Partition function of an Ising spin glass on a sawtooth ring of 9 triangles

Spins σ = ±1 on sites a to r have H = −ΣJσσ′ over 27 bonds.
J = 1: eg, ik, km, lm, mo, no, op
J = −1: ab, bc, cd, ce, de, ef, fg, gh, gi, mn, qr
J = 3: ac, aq, ar, pq
J = −3: hi, ij, jk, kl, oq
Bound ln Z at kT = 2.

Bounds are rounded outwards (lower ones down, upper ones up), and the gaps between them come from the printed numbers.

As a trial state, keep only the tree ab, ac, aq, ar, cd, ce, eg, fg, gh, hi, ij, jk, kl, mo, no, oq, pq. Correlations multiply along it, with t₁ = tanh(1/2) = 0.4621 and t₃ = tanh(3/2) = 0.9051, so the other bonds' J⟨σσ⟩ are: bc via a, t₁t₃; de via c, −t₁²; ef via g, t₁²; gi via h, −t₁t₃; ik via j, t₃²; km via jihgecaqo, t₁⁴t₃⁶; lm via kjihgecaqo, −t₁⁴t₃⁷; mn via o, −t₁²; op via q, −t₃²; qr via a, −t₃². Gibbs–Bogoliubov adds (−t₁² − t₃² + t₁⁴t₃⁶ − t₁⁴t₃⁷)/T to 18 ln 2 + 8 ln cosh(1/2) + 9 ln cosh(3/2), so ln Z ≥ 20.621. Retuning the tree's correlations gives 21.024, with gh moving most, to −0.05.

If a random tree contains each bond with probability ρ, then H is the mean of tree models with couplings J/ρ, and convexity bounds ln Z from above. With the two trees
ab, ac, aq, ar, cd, ce, ef, gh, hi, ij, jk, kl, lm, mo, no, oq, pq
ac, ar, bc, ce, de, eg, fg, gi, hi, ij, ik, kl, km, mn, op, pq, qr
equally likely, ln Z ≤ 18 ln 2 + (17/2) ln cosh(1) + 6 ln cosh(3/2) + (3/2) ln cosh(3) + ln cosh(1/2) ≤ 24.881. Weighting all spanning trees by Π|J| makes ρ = |J| times the effective resistance: it runs from about 0.36 on ik to about 0.84 on hi. The unrounded values give 24.889.

Any n sites can hold Σρ ≤ n − 1, and within that limit the best ρ evens out |J|/ρ. Taking the densest part each time, and then contracting it, gives the bonds among a, o, p, q, r, with Σ|J| = 14 for four tree bonds; then ij, ik, jk, with Σ|J| = 7 for two tree bonds; then hi, kl, with Σ|J| = 6 for two tree bonds; then ac, with Σ|J| = 3 for one tree bond; then gh, gi, km, lm, with Σ|J| = 4 for two tree bonds; then ab, bc, with Σ|J| = 2 for one tree bond; then the rest, with Σ|J| = 9 for five tree bonds. So ln Z ≤ 18 ln 2 + 6 ln cosh(7/4) + 3 ln cosh(3/2) + 3 ln cosh(1) + 5 ln cosh(9/10) ≤ 24.664, whatever the signs.

Splitting Z by the relative signs of some spins merges them into one, which feels the sum of their fields. Each line bounds one branch's ln Z with its own best ρ, after any constant ΣJσσ′/T among the merged spins.
o = p: field m + n; 1/2 + 17 ln 2 + 4 ln cosh(7/4) + 3 ln cosh(3/2) + 3 ln cosh(1) + 6 ln cosh(3/4) ≤ 22.04718
o = −p: field m + n − 6q; −1/2 + 17 ln 2 + ln cosh(3) + 4 ln cosh(7/4) + 3 ln cosh(3/2) + 3 ln cosh(1) + 5 ln cosh(9/10) ≤ 23.60606
o = p = n: field 0; 1 + 16 ln 2 + 4 ln cosh(7/4) + 3 ln cosh(3/2) + 3 ln cosh(1) + 4 ln cosh(3/4) ≤ 21.338
o = p = −n: field 2m; 16 ln 2 + 4 ln cosh(7/4) + 3 ln cosh(3/2) + 4 ln cosh(1) + 4 ln cosh(3/4) ≤ 20.772
o = −p = n: field −6q; 16 ln 2 + ln cosh(3) + 4 ln cosh(7/4) + 3 ln cosh(3/2) + 3 ln cosh(1) + 4 ln cosh(3/4) ≤ 22.647
o = −p = −n: field 2m − 6q; −1 + 16 ln 2 + ln cosh(3) + 4 ln cosh(7/4) + 3 ln cosh(3/2) + 7 ln cosh(1) ≤ 22.349
The table sums Z over these branches and those of further splits, giving each its own retuned tree for the lower bound. The spins are picked greedily for the upper bound, in an untimed search. Gaps are relative to ln Z − 18 ln 2, which by enumeration is 8.864.
spins merged | ln Z ≥ | ln Z ≤ | gap | time
op | 21.036 | 23.797 | 31% | 0.2 s
opn | 21.128 | 23.420 | 26% | 0.3 s
opnq | 21.126 | 23.442 | 26% | 0.6 s
opnqr | 21.139 | 22.602 | 17% | 1 s
opnqra | 21.139 | 22.624 | 17% | 2 s
opnqrab | 21.147 | 22.607 | 16% | 4 s
opnqrabc | 21.148 | 22.607 | 16% | 6 s

Of nine rings of 3 bonds, aqr, cde, ghi, klm, mno and opq are frustrated. Enumeration gives the levels −33 (×36), −29 (×348), −25 (×1524), −21 (×4456), … and ln Z = 21.341. Bethe's choice ρ = 1 gives 22.338. At other temperatures, without branching, ln Z is bounded as follows.
T | tree ≥ | exact | reweighted ≤
8 | 13.14 | 13.21 | 13.46
4 | 15.01 | 15.19 | 16.16
1 | 36.26 | 36.76 | 45.90
1/2 | 68.81 | 69.59 | 90.70